Extended Bose–Hubbard model on the fluorite lattice at filling 1

Each site of the infinite fluorite lattice (fcc A sites, bonded to B sites in all the tetrahedral holes) holds any number of bosons, n = b†b. An A site (1/3 of all) has 8 neighbours, and a B site has 4 neighbours.
H = −Σ_⟨ij⟩ K_ij + 6 Σ_⟨ij⟩ n_i n_j + Σ u_i, with K_ij = b_i†b_j + h.c. and u = 15n(n − 1).
Bound e, the lowest energy per site at mean density ⟨n⟩ = 1.

Bounds and percentage ranges are rounded outwards (lower ends down, upper ends up). Gaps and other percentages come from the printed numbers.

Anderson's bound writes H as a sum of overlapping cluster Hamiltonians h, each at least its lowest level. A chemical potential handles the density: replacing u by v = u − 27.6n shifts e by −27.6. Each h conserves N = Σ n, so small N can be diagonalized (levels at or near the minimum are rounded down, to certified floors). For the tail of large N, h is bounded by a sum of one-site floors, since ±K_ij ≤ n_i + n_j, and n_i n_j ≥ 0.
A bond, from A to B, has h = −K₁₂ + 6n₁n₂ + (1/8)v₁ + ¼v₂. On |0, 2⟩, |1, 1⟩, |2, 0⟩ it is [−6.3, −√2, 0; −√2, −4.35, −√2; 0, −√2, −3.15]. For N = 0…5 the lowest levels are 0, −7.1689, −7.164, −1.166, 7.554, 19.369. For whole n the floor is 1.875n² − 6.325n ≥ 8n − 27.3 on A and 3.75n² − 11.65n ≥ 8n − 25.2 on B, so h ≥ 8N − 52.5, which is at least −4.5 from N = 6 on. So e ≥ 27.6 + 8/3 × (−7.1689) ≥ 8.482.

For the star of bonds around an A site, let h be u − 30.5n at the centre, plus the mean of 2u − 61n − 8K + 48n n_centre over its 8 neighbours. For N = 0…14 the lowest levels are 0, −30.845, −36.042, −37.902, −40.138, −43.36, −48.264, −54.555, −61.467, −62.318, −62.648, −62.7583, −62.756, −62.687, −62.577, and none is below −62.440 from there to N = 26. For whole n the floor is 15n² − 53.5n ≥ 13.8n − 74.6 on the centre and 3.75n² − 12.375n ≥ 13.8n − 44.775 on each of 8 tips, so h ≥ 13.8N − 432.8, which is at least −60.2 from N = 27 on. The stars add up to H with u replaced by u − 30.5n, so e ≥ 30.5 + 1/3 × (−62.7583) ≥ 9.580.

Trial states bound e from above. The best Gutzwiller product of one-site states that was found has probabilities P(0), P(1), … ≈ 0.980, 0.020, <0.001, … with |⟨b⟩| = 0.14 on A, and <0.001, 0.510, 0.489, 0.001, <0.001, … with |⟨b⟩| = 0.74 on B. From its unrounded amplitudes, on-site energy 9.8095, neighbours' interaction 0.4893 and hopping −0.5675 give e ≤ 9.732. Products of clusters of 2 and 1 sites, holding 1/8 of the bonds, give 9.720. Those of 4 sites, holding 5/16 of the bonds, give 9.701.

In the table, a cluster's bonds first have equal weights within a class, each with its share of its ends. Then each u, n, K_ij and n_i n_j gets its own weight. The chemical potential is optimized for every entry. Sectors up to the listed N (lower for a row's smaller clusters) are certified one by one, on symmetric states, which hold the lowest level by Perron–Frobenius. Gaps from the reweighted bounds to 9.701 are relative to T = 0.627, the size of the hopping energy in the cluster product.
clusters | sites | N ≤ | states in the largest sector | e ≥ (equal) | e ≥ (reweighted) | gap | seconds
bonds | 2 | 24 | 25 | 8.491 | 8.491 | 193% | 0.1
4-rings | 4 | 12 | 140 | 9.001 | 9.001 | 112% | 0.1
two 4-rings on one bond | 6 | 22 | 40690 | 9.223 | 9.288 | 66% | 22
stars | 9, 5 | 32 | 21402 | 9.247 | 9.581 | 19% | 5

Once averaged over the lattice's symmetries, a state has the same ⟨n⟩, ⟨u⟩ and ⟨K⟩ throughout each class, and reweighting exploits that. The optimum of the equally weighted stars has these uncertified averages:
part | averages | its best share of the class's u or K
α: 1 A site of degree 8 | ⟨n⟩ = 0.05, ⟨u⟩ = 0.02 | 0.99
β: 8 B sites of degree 1 | ⟨n⟩ = 1.37, ⟨u⟩ = 11.12 | 1.00
8 bonds α–β | ⟨K⟩ = 0.35 | 1.00
γ: 1 B site of degree 4 | ⟨n⟩ = 1.68, ⟨u⟩ = 20.38 | <0.01
δ: 4 A sites of degree 1 | ⟨n⟩ = 0.08, ⟨u⟩ = 0.01 | 0.01
4 bonds γ–δ | ⟨K⟩ = 0.71 | <0.01
After reweighting, and leaving out any cluster whose bonds get almost no weight, ⟨u⟩ = 0.01 on A sites, ⟨u⟩ = 14.48 on B sites and ⟨K⟩ = 0.33 on bonds. Leaving the weights of n, of u or of the bonds unoptimized gives 9.518, 9.569 or 9.417. With all weights free, also making equivalent sites agree on every P(n) up to n = 4 adds nothing visible. Thus 9.581 ≤ e ≤ 9.701, and the Gutzwiller bound is too high by 4.9% to 25% of T.

With the hopping scaled by s, using reweighted 4-rings:
s | e ≥ | Gutzwiller e ≤ | its largest |⟨b⟩|
1/4 | 9.923 | 9.985 | 0.71
1/2 | 9.710 | 9.936 | 0.72
3/4 | 9.394 | 9.853 | 0.73
5/4 | 8.544 | 9.567 | 0.76
3/2 | 8.029 | 9.353 | 0.79
2 | 6.821 | 8.746 | 0.84
As e is concave in s, the true hopping energy at s = 1 is at least (6.821 − 9.701)/1 = −2.88 and at most (9.701 − 9.923)/0.75 = −0.296.